Cutting an acyclic C₁₄H₁₆ hydrocarbon into fragments: lower bounds in the Hubbard model

The molecule is C₁₄H₁₆, with the SMILES C=CC=CC=CC(=C)C=CC(=C)C=C. Its 14 carbons, numbered in that order, have one π orbital each, and the 13 bonds are 1–2–…–8, 9–10–11–12, 13–14, 7–9 and 11–13. The Hamiltonian is H = −Σ tᵢⱼhᵢⱼ + U Σ nᵢ↑nᵢ↓, where hᵢⱼ = Σσ (c†ᵢσ cⱼσ + h.c.) hops along a bond. The hopping tᵢⱼ is 0.9 on 2–3, 4–5, 6–7, 7–9, 10–11 and 11–13, and 1.1 on the other bonds, with U = 8.

We bound E₀, the lowest energy of this finite lattice model with 14 π electrons, using interacting pieces of at most five atoms.

Bounds are rounded outwards (lower ones down, upper ones up). Gaps and percentages come from the printed numbers.

From above, the best determinant found, which breaks spin symmetry with |n↑ − n↓| up to 0.96, gives −3.281 and a matrix-product state of bond dimension 200 gives E₀ ≤ −4.716, with a hopping energy of −8.88. For a lower bound, put xᵢ = nᵢ − 1 and qᵢ = xᵢ²/2. Since Σxᵢ = 0, the on-site terms equal 8Σqᵢ. If H is cut into pieces, E₀ is at least the sum of their lowest eigenvalues, each taken over all electron numbers N and spins S (Anderson's bound).

Start with the stars (an atom and its neighbours). A piece that lies inside a larger one is dropped. Each term is shared equally among those of the 10 pieces that contain it. Like pieces share a row.

piece | how many | N, S | energy ≥
−1.1h₁₂ − 0.45h₂₃ + 8q₁ + 4q₂ + (8/3)q₃ | 2 | 3, 1/2 | −0.78844
−0.45h₂₃ − 0.55h₃₄ + 4q₂ + (8/3)(q₃ + q₄) | 1 | 3, 1/2 | −0.48147
−0.55h₃₄ − 0.45h₄₅ + (8/3)(q₃ + q₄ + q₅) | 5 | 3, 1/2 | −0.50961
−0.45(h₆₇ + h₇₉) − 1.1h₇₈ + (8/3)(q₆ + q₇ + q₉) + 8q₈ | 1 | 4, 1 | −0.96105
−0.45(h₁₀,₁₁ + h₁₁,₁₃) − 1.1h₁₁,₁₂ + (8/3)(q₁₀ + q₁₁) + 8q₁₂ + 4q₁₃ | 1 | 4, 1 | −0.94295

So E₀ ≥ −2×0.78844 − 0.48147 − 5×0.50961 − 0.96105 − 0.94295 = −6.51040. The pieces' ground states disagree: ⟨h₁₀,₁₁⟩ is 0.45 in {10, 11, 12, 13} but 0.68 in {9, 10, 11} (the trial state has 0.34), and ⟨q₁₁⟩ is 0.011 in {11, 13, 14} but 0.075 in {10, 11, 12, 13} (the trial state has 0.046). Moving a little of a term to the piece where it contributes the higher energy raises the sum.

The next table tunes the shares, then adds a free-electron piece that spans the whole graph (its minimum is −Σ|one-electron levels|), and then lets overlapping pieces trade terms Sᵢ·Sⱼ, xᵢxⱼ and longer hops that cancel in the sum.

pieces | how many | atoms in each | equal | tuned | free piece | trades | gap/hopping energy | seconds
bonds | 13 | 2 | −10.469 | −10.347 | −10.044 | −10.044 | 60% | 2.9
stars | 10 | 3–4 | −6.511 | −5.135 | −5.135 | −5.117 | 4.5% | 4.0
connected triples | 14 | 3 | −7.026 | −5.511 | −5.511 | −5.457 | 8.3% | 6.4
connected sets of four | 15 | 4 | −6.513 | −4.980 | −4.980 | −4.923 | 2.3% | 16
bonds with all their neighbours | 9 | 4–5 | −6.102 | −4.896 | −4.896 | −4.867 | 1.7% | 11

For the bonds with all their neighbours, the three steps remove 87%, 0% and 2% of the equal shares' gap.

Here is a whole certificate on the bonds with all their neighbours, with the shares from the column “tuned” rounded. A piece's slack is its mean in the trial state less its bound.

piece | copies | N, S | energy ≥ | slack
−1.1h₁₂ − 0.86h₂₃ − 0.41h₃₄ + 8q₁ + 8.01q₂ + 6.24q₃ − 0.29q₄ | 1 | 3, 1/2 or 5, 1/2 | −0.928 | 0.017
−0.04h₂₃ − 0.18h₃₄ − 0.09h₄₅ − 0.01q₂ + 0.96q₃ + 1.54q₄ + 0.07q₅ | 1 | 3, 1/2 or 5, 1/2 | −0.120 | 0.010
−0.51h₃₄ − 0.63h₄₅ − 0.33h₅₆ + 0.8q₃ + 6.55q₄ + 4.81q₅ + 0.04q₆ | 1 | 4, 0 | −0.557 | 0.046
−0.18h₄₅ − 0.44h₅₆ − 0.14h₆₇ + 0.2q₄ + 3.02q₅ + 3.15q₆ − 0.03q₇ | 1 | 4, 0 | −0.289 | 0.023
−0.33h₅₆ − 0.5h₆₇ − 0.52h₇₈ − 0.23h₇₉ + 0.1q₅ + 4.83q₆ + 3.79q₇ + 3.84q₈ − 0.02q₉ | 1 | 5, 1/2 | −0.562 | 0.022
−0.26h₆₇ − 0.58h₇₈ − 0.56h₇₉ − 0.41h₉,₁₀ − 0.02q₆ + 4.26q₇ + 4.16q₈ + 5.69q₉ + 0.24q₁₀ | 1 | 5, 1/2 | −0.652 | 0.024
−0.11h₇₉ − 0.32h₉,₁₀ − 0.12h₁₀,₁₁ − 0.02q₇ + 2.26q₉ + 2.36q₁₀ + 0.11q₁₁ | 1 | 4, 0 | −0.205 | 0.018
−0.37h₉,₁₀ − 0.56h₁₀,₁₁ − 0.63h₁₁,₁₂ − 0.23h₁₁,₁₃ + 0.07q₉ + 5.42q₁₀ + 4.36q₁₁ + 4.72q₁₂ − 0.01q₁₃ | 1 | 5, 1/2 | −0.642 | 0.020
−0.22h₁₀,₁₁ − 0.47h₁₁,₁₂ − 0.67h₁₁,₁₃ − 1.1h₁₃,₁₄ − 0.02q₁₀ + 3.53q₁₁ + 3.28q₁₂ + 8.01q₁₃ + 8q₁₄ | 1 | 4, 0 or 6, 0 | −0.945 | 0.004

So E₀ ≥ −0.928 − 0.120 − 0.557 − 0.289 − 0.562 − 0.652 − 0.205 − 0.642 − 0.945 = −4.900. The slacks add up to 0.184, which is this certificate's gap, and 25% of that lies in the piece on {3, 4, 5, 6}. The best entry in the table of all the cuts gives −4.867 ≤ E₀ ≤ −4.716.